Choosing N-representability conditions beyond P, Q and G: 8 electrons in 8 orbitals of silylacetylene with its C1–C2 bond stretched to 3.05 Å

Silylacetylene (C₂H₄Si, SMILES C#C[SiH3], with its heavy atoms numbered from the left), with its C1–C2 bond stretched from 1.20 to 3.05 Å. Its heavy atoms lie along y. Bond lengths in Å: C1–H4 1.05. We keep 8 electrons in 8 atom-centred combinations of RHF/def2-SVP orbitals, and freeze the other 22. They are 1 = sp(C1), 2 = sp(C1→H4), 3 = s(H4), 4 = px(C1), 5 = px(C2), 6 = pz(C1), 7 = pz(C2), 8 = py(C2).

H = Σ h_pq E_pq + ½ Σ (pq|rs)(E_pq E_rs − δ_qr E_ps), where E_pq = a_p†a_q + b_p†b_q, and a and b annihilate up and down electrons. Our bounds are for this finite model, defined by these rounded integrals, with h_pq = h_qp, (pq|rs) = (qp|rs) = (rs|pq) and all others zero. Repulsion integrals under 2 were replaced by their mean field. All energies are in millihartree.
h11 = −3051, h22 = −3120, h33 = −2330, h44 = −2823, h55 = −2098, h66 = −2823, h77 = −2098, h88 = −2316, h12 = −99, h13 = −126, h18 = −7, h23 = −433, h28 = 2, h38 = −11, h45 = 58, h67 = 58
(11|11) = 651, (11|22) = 536, (11|33) = 326, (11|44) = 545, (11|55) = 189, (11|66) = 545, (11|77) = 189, (11|88) = 225, (22|22) = 836, (22|33) = 521, (22|44) = 597, (22|55) = 156, (22|66) = 597, (22|77) = 156, (22|88) = 178, (33|33) = 812, (33|44) = 377, (33|55) = 124, (33|66) = 377, (33|77) = 124, (33|88) = 138, (44|44) = 578, (44|55) = 167, (44|66) = 520, (44|77) = 166, (44|88) = 191, (55|55) = 505, (55|66) = 166, (55|77) = 456, (55|88) = 509, (66|66) = 578, (66|77) = 167, (66|88) = 191, (77|77) = 505, (77|88) = 509, (88|88) = 668
(12|12) = 31, (13|13) = 16, (14|14) = 90, (16|16) = 90, (18|18) = 2, (23|23) = 18, (24|24) = 63, (26|26) = 63, (34|34) = 5, (36|36) = 5, (45|45) = 2, (46|46) = 29, (57|57) = 24, (58|58) = 30, (67|67) = 2, (78|78) = 30
(11|12) = −38, (11|13) = 43, (11|18) = −5, (11|23) = −24, (11|28) = 3, (11|45) = −15, (11|67) = −15, (22|12) = 36, (22|13) = −5, (22|18) = −5, (22|23) = 19, (22|28) = 11, (22|45) = −19, (22|67) = −19, (33|12) = 27, (33|13) = −63, (33|23) = 38, (33|28) = 6, (33|38) = −2, (33|45) = −7, (33|67) = −7, (44|12) = 16, (44|13) = 14, (44|18) = −5, (44|23) = −5, (44|28) = 6, (44|45) = −17, (44|67) = −15, (55|12) = −13, (55|13) = 11, (55|18) = −9, (55|23) = −5, (55|38) = −3, (55|45) = −8, (55|67) = −7, (66|12) = 16, (66|13) = 14, (66|18) = −5, (66|23) = −5, (66|28) = 6, (66|45) = −15, (66|67) = −17, (77|12) = −13, (77|13) = 11, (77|18) = −9, (77|23) = −5, (77|38) = −3, (77|45) = −7, (77|67) = −8, (88|12) = −19, (88|13) = 15, (88|18) = −11, (88|23) = −7, (88|38) = −5, (88|45) = −9, (88|67) = −9
(12|13) = −15, (12|23) = 7, (13|23) = −8, (14|15) = −3, (14|24) = 42, (14|25) = −3, (14|34) = 5, (14|58) = 3, (15|24) = −2, (16|17) = −3, (16|26) = 42, (16|27) = −3, (16|36) = 5, (16|78) = 3, (17|26) = −2, (24|25) = −3, (24|34) = 3, (26|27) = −3, (26|36) = 3

How cheaply can we bound the energy E of the lowest singlet to within 1? The variational 2-RDM (two-electron reduced density matrix) lower bound, or bootstrap, is a semidefinite program. Its unknowns are the one- and two-body moments (expectation values), and it minimizes ⟨H⟩ under conditions that the true state meets. The moments that it finds, the minimizer, need not be those of any state. They can be taken real, and averaged over spin rotations and the changes of orbitals' signs that leave H unchanged. We start with the sum rules ⟨N⟩ = 8, ⟨E_pq N⟩ = 8⟨E_pq⟩ and ⟨S²⟩ = 0, and with ⟨O†O⟩ ≥ 0 for every O that removes two electrons (the P condition), adds two (Q) or moves one (G). At each step we try further conditions, going on to larger ones, up to a limit, if none gains much. We shortlist them by their results, and from that list keep the cheapest that meets the target, or else the cheapest that gains at least nine tenths as much as the best.

For orbital 1, say, α1 = a1†a1, β1 = b1†b1, α1′ = 1 − α1, n1 = E11, q1 = n1 − 1, S1 is its spin, and s1 projects on single occupation. A configuration lists the number of electrons in each orbital. The upper bound comes from a trial state, here the lowest singlet eigenvector, at −12916.85. Its main configurations, with their weights rounded down, are 11111111 48.9%, 12011111 21.8%, 10211111 13.7%, 20111111 4.9%, 21011111 3.7%, 21111110 1.2%. Numbers are computed in floating point unless they are called proved. Proved bounds are rounded outwards. Unproved energies and gains can be off by 1 in their last digit, as we round them so that they add up. Working uses the printed numbers, an expectation value given without working uses the unrounded moments, and a 0 may be a small number rounded.

Step 1. P, Q and G give −12936.72, which leaves a gap of 19.87. We show a few of the moments, rounded, in units of 10⁻³. We mostly pick ones that differ a lot from the trial state's, or that a test below depends on.
moment | meaning | trial state | minimizer
s8 | py(C2) singly occupied | 953 | 876
S4·S5 | spin correlation of px(C1) and px(C2) | −430 | −242
S4·S7 | spin correlation of px(C1) and pz(C2) | −403 | −586
S5·S6 | spin correlation of px(C2) and pz(C1) | −403 | −586
S6·S7 | spin correlation of pz(C1) and pz(C2) | −430 | −242
E54 | an electron from px(C1) to px(C2) | 179 | 245
E81 | an electron from sp(C1) to py(C2) | 276 | 381
Against the trial state, the minimizer changes the terms of H that move no electrons by +2.9. Among the others, it saves most on moving an electron from sp(C1) to py(C2) (−10.4), then an electron from px(C1) to px(C2) (−3.4), then an electron from pz(C1) to pz(C2) (−3.4).

To find the numbered tests, we scan thousands of simple inequalities at the minimizer, and pick a few that it breaks, favouring short ones with a large estimated gain. For contrast, we sometimes add one that it meets.

Erdahl's T2 condition is ⟨O†O + OO†⟩ ≥ 0 for any sum O of products of a creator followed by two annihilators. The three-body terms cancel.
(1) This tests the amplitude for moving two electrons from px(C2) and pz(C1) to px(C1) and pz(C2) with the T2 operators u = b6†b4a5, v = a6†a4a5 and w = b7†a5b5, writing (u,v) for ⟨u†v + vu†⟩.
(u,u) = ⟨β4α5β6′ + β4′α5′β6⟩ = ⟨¼ + ¼ q4q5 − ¼ q4q6 − ¼ q5q6 − ⅓ S4·S5 − ⅓ S4·S6 + ⅓ S5·S6⟩ = 250 + ¼(−58) − ¼(10) − ¼(0) − ⅓(−242) − ⅓(228) + ⅓(−586) ≈ 42
(v,v) = ⟨α4α5α6′ + α4′α5′α6⟩ = ⟨¼ + ¼ q4q5 − ¼ q4q6 − ¼ q5q6 + ⅓ S4·S5 − ⅓ S4·S6 − ⅓ S5·S6⟩ = 250 + ¼(−58) − ¼(10) − ¼(0) + ⅓(−242) − ⅓(228) − ⅓(−586) ≈ 272
(w,w) = ⟨α5β5β7′ + α5′β5′β7⟩ = ⟨½ − ½ s5 − ½ q5q7⟩ = 500 − ½(932) − ½(−8) = 38
(u,v) = ⟨a4†b6†b4a6⟩ = ⟨−⅔ S4·S6⟩ = −⅔(228) = −152
(u,w) = ⟨b4†b7†b6b5⟩ = ⟨⅙ E45E76 − ⅙ E75E46⟩ = ⅙(261) − ⅙(−47) ≈ 51
(v,w) = ⟨−a4†b7†b5a6⟩ = ⟨−⅙ E45E76 − ⅓ E75E46⟩ = −⅙(261) − ⅓(−47) ≈ −27.8
For O = 2u + v − w, (O,O) = 4(42) + 272 + 38 + 4(−152) − 4(51) − 2(−27.8) ≈ −278, which is impossible. The trial state gives 166.

T1 is like T2, but for products of three annihilators. Braces limit O to some orbitals. Three sets in braces give the orbitals for each of O's three factors. Doublet or quartet limits O to that spin. We can ask that a few orbitals have a positive reduced density matrix, with only the electron numbers and spins that the other orbitals can complete. Its higher moments are new unknowns, shared with any other condition on those orbitals.
A condition's cost is its number of Lagrange multipliers: one for an equation or inequality, and r(r + 1)/2 for each spin block with r rows, which makes 6304 for P, Q and G. Its least eigenvalue is that of its matrix at the current minimizer, in the moments' units, with a row for each distinct product of operators. Its gain is the rise in the bound when we add it and solve again. A density matrix has a row for each allowed state. Higher moments are chosen to make the least eigenvalue as large as possible, even where kept conditions share them.
To search for good orbitals for a type of condition, we estimate the gains of many choices, solve with up to three of the most promising, and list the best. Other candidates may just take the orbitals of a numbered test. In all we solve with 11 conditions, and list 6.
condition | cost | least eigenvalue | gain
T1 on {1,2,3,4,6} | 875 | −8.4 | 4.29
density matrix of {4,5,6,7} | 945 | −2.1 | 1.42
density matrix of {1,2,3,4} | 945 | −0.37 | 5.47
quartet T2 on {1,2,3,4,6} | 1275 | −8.5 | 2.74
quartet T2 on {1,2,6,7,8}†{4,6,7,8}{5,6,7,8} | 1275 | −74 | 1.04
T1 on {1,5,7,8}{4,5,6,7}{4,5,6,7} | 1411 | −67 | 4.01
We keep the density matrix of {1,2,3,4}, and the gap falls to 14.40.

Step 2.
moment | meaning | trial state | minimizer
s7 | pz(C2) singly occupied | 982 | 956
S4·S7 | spin correlation of px(C1) and pz(C2) | −403 | −636
S6·S7 | spin correlation of pz(C1) and pz(C2) | −430 | −237
E54 | an electron from px(C1) to px(C2) | 179 | 229
E81 | an electron from sp(C1) to py(C2) | 276 | 370

(2) Let T = S5 + S6 + S8, the spin of px(C2), pz(C1) and py(C2), and X = s5 + s6 + s8 − 2. If all are singly occupied, X = 1 and a spin is left over, so T² ≥ ¾. Otherwise X ≤ 0. So T² ≥ ¾X.
⟨T² − ¾X⟩ = ⟨3/2 + 2 S5·S6 + 2 S5·S8 + 2 S6·S8⟩ = 1500 + 2(−575) + 2(221) + 2(−358) = 76, so it holds. The trial state gives 413.

(3) W = 3 S4·S7 − 5 S5·S7 vanishes unless pz(C2) has an unpaired electron. If only orbital 4 has one too, W ≥ −9/4, and if only 5 has, W ≥ −5/4. If both have, W is −½ in the quartet and −3 or 4 in the doublets. So W ≥ −3 s7.
⟨3 s7 + 3 S4·S7 − 5 S5·S7⟩ = 3(956) + 3(−636) − 5(235) = −215, which is impossible. The trial state gives 532. Mixing in 215/747 ≈ 29% of the trial state would repair it, so alone it can close at most that much of the gap.

(4) This tests the spins and occupations of px(C1), pz(C1) and pz(C2) with the T2 operators u = b4†b6a7, v = a4†a6a7 and w = b5†a7b7.
(u,u) = ⟨β4′β6α7 + β4β6′α7′⟩ = ⟨¼ − ¼ q4q6 − ¼ q4q7 + ¼ q6q7 − ⅓ S4·S6 + ⅓ S4·S7 − ⅓ S6·S7⟩ = 250 − ¼(3) − ¼(−1) + ¼(−42) − ⅓(234) + ⅓(−636) − ⅓(−237) = 28
(v,v) = ⟨α4′α6α7 + α4α6′α7′⟩ = ⟨¼ − ¼ q4q6 − ¼ q4q7 + ¼ q6q7 − ⅓ S4·S6 − ⅓ S4·S7 + ⅓ S6·S7⟩ = 250 − ¼(3) − ¼(−1) + ¼(−42) − ⅓(234) − ⅓(−636) + ⅓(−237) = 294
(w,w) = ⟨β5′α7β7 + β5α7′β7′⟩ = ⟨½ − ½ s7 − ½ q5q7⟩ = 500 − ½(956) − ½(−1) = 22.5
(u,v) = ⟨a4†b6†b4a6⟩ = ⟨−⅔ S4·S6⟩ = −⅔(234) = −156
(u,w) = ⟨b4†b7†b6b5⟩ = ⟨⅙ E45E76 − ⅙ E75E46⟩ = ⅙(233) − ⅙(−30) ≈ 44
(v,w) = ⟨−a4†b7†b5a6⟩ = ⟨−⅙ E45E76 − ⅓ E75E46⟩ = −⅙(233) − ⅓(−30) ≈ −28.8
For O = 2u + v − w, (O,O) = 4(28) + 294 + 22.5 + 4(−156) − 4(44) − 2(−28.8) ≈ −314, which is impossible. The trial state gives 166.

We solve with 17 conditions, and list 12.
condition | cost | least eigenvalue | gain
(3) alone | 1 | – | 0.08
(2) alone | 1 | – | 0.00
T2 on {4,5}†{7}{6,7} | 24 | −66 | 0.59
density matrix of {4,6,7} | 105 | −7.0 | 0.62
density matrix of {4,5,7} | 105 | −7.1 | 0.43
T1 on {1,6,7,8} | 220 | −59 | 1.09
quartet T2 on {4,5,7,8} | 300 | −45 | 0.13
T1 on {6,7}{4,5,6,7}{4,5,7,8} | 510 | −69 | 1.06
density matrix of {1,2,3,6} | 945 | −0.27 | 1.84
quartet T2 on {1,4,5,6,8}†{4,6,7,8}{5,6,7,8} | 1275 | −69 | 1.00
T1 on {1,4,5,6,7,8} | 2695 | −79 | 4.30
T2 on {1,4,5,6,7,8}†{4,5,7}{4,6,7} | 4236 | −98 | 2.38
We keep T1 on {1,4,5,6,7,8}, and the gap falls to 10.10.

Step 3. The unit is now 10⁻⁴.
moment | meaning | trial state | minimizer
S1·S7 | spin correlation of sp(C1) and pz(C2) | −3428 | −2896
S4·S8 | spin correlation of px(C1) and py(C2) | −3754 | −3251
S6·S8 | spin correlation of pz(C1) and py(C2) | −3754 | −3222
E76 | an electron from pz(C1) to pz(C2) | 1786 | 2479
E81 | an electron from sp(C1) to py(C2) | 2764 | 3389

We solve with 7 conditions, and list 4.
condition | cost | least eigenvalue | gain
density matrix of {1,2,3,8} | 945 | −1.9 | 2.36
quartet T2 on {1,2,3,6,8} | 1275 | −31 | 0.24
T1 on {1,2,3,4,6,8} | 2695 | −87 | 2.15
T2 on {1,4,5,6,7,8}†{4,5,7}{4,6,7} | 4236 | −8.1 | 0.01
The last addition has cut the gain of T2 on {1,4,5,6,7,8}†{4,5,7}{4,6,7} from 2.38 to 0.01. We keep the density matrix of {1,2,3,8}, and the gap falls to 7.74.

Step 4.
moment | meaning | trial state | minimizer
S1·S5 | spin correlation of sp(C1) and px(C2) | −3428 | −2984
S4·S8 | spin correlation of px(C1) and py(C2) | −3754 | −3338
S6·S8 | spin correlation of pz(C1) and py(C2) | −3754 | −3305
E76 | an electron from pz(C1) to pz(C2) | 1786 | 2502
E81 | an electron from sp(C1) to py(C2) | 2764 | 3231
Against the trial state, the minimizer changes the terms of H that move no electrons by +5.2. Among the others, it saves most on moving an electron from sp(C1) to py(C2) (−4.6), then an electron from pz(C1) to pz(C2) (−3.7), then an electron from px(C1) to px(C2) (−3.6).

We solve with 13 conditions, and list 9.
condition | cost | least eigenvalue | gain
density matrices of {1,2,5}, {1,2,6}, {2,3,6} and {2,3,7} | 420 | −3.4 | 0.20
density matrix of {1,2,3,6} | 945 | −1.9 | 0.95
T1 on {1,2,3,4,6,8} | 2695 | −67 | 0.84
quartet T2 on {1,2,3,4,6,8} | 4095 | −9.5 | 0.13
T1 on {4,5,6,7}{5,6,7,8}{1,3,4,5,7,8} | 4206 | −63 | 0.19
T1 on {1,2,3,4,5,6,8} | 6958 | −109 | 1.38
T2 on {1,2,4,5,6,7}†{5,6,7}{4,5,7,8} | 8745 | −185 | 0.62
all of T1 | 15792 | −120 | 2.70
T2 on {1,4,5,6,7,8}†{1,4,7,8}{4,5,6,7,8} | 20961 | −181 | 1.03
We keep all of T1, and the gap falls to 5.04.

In one more step we solve with 4 conditions, but the one that we would keep narrows the gap by only 1%. We stop without it.

T2′ extends T2 by letting each of its two squares add its own single annihilators, on any of the same orbitals, to O.
These four additions cost 20377, and fall short of the target. Leaving out each addition in turn would lose 0.25, 0.00, 0.65 and 2.70. For comparison, P, Q and G would leave 6.45 with all of T1 at a cost of 15792, or 1.57 with all of T2′ at a cost of 164856.

For the conditions that we kept, the Lagrange multipliers write H as a constant plus terms with nonnegative expectation values (a sum-of-squares certificate, too long to print). Rounding them and the trial state, checking in exact arithmetic and rounding the result outwards proves −12921.90 ≤ E ≤ −12916.85.
Evaluating the certificate in the trial state shows where the remaining gap is, rounded so as to add up: 0.10 in P, 0.25 in Q, 1.33 in G, 0.30 in the density matrix of {1,2,3,4}, 0.20 in the density matrix of {1,2,3,8} and 2.86 in all of T1. The other condition has under 0.01.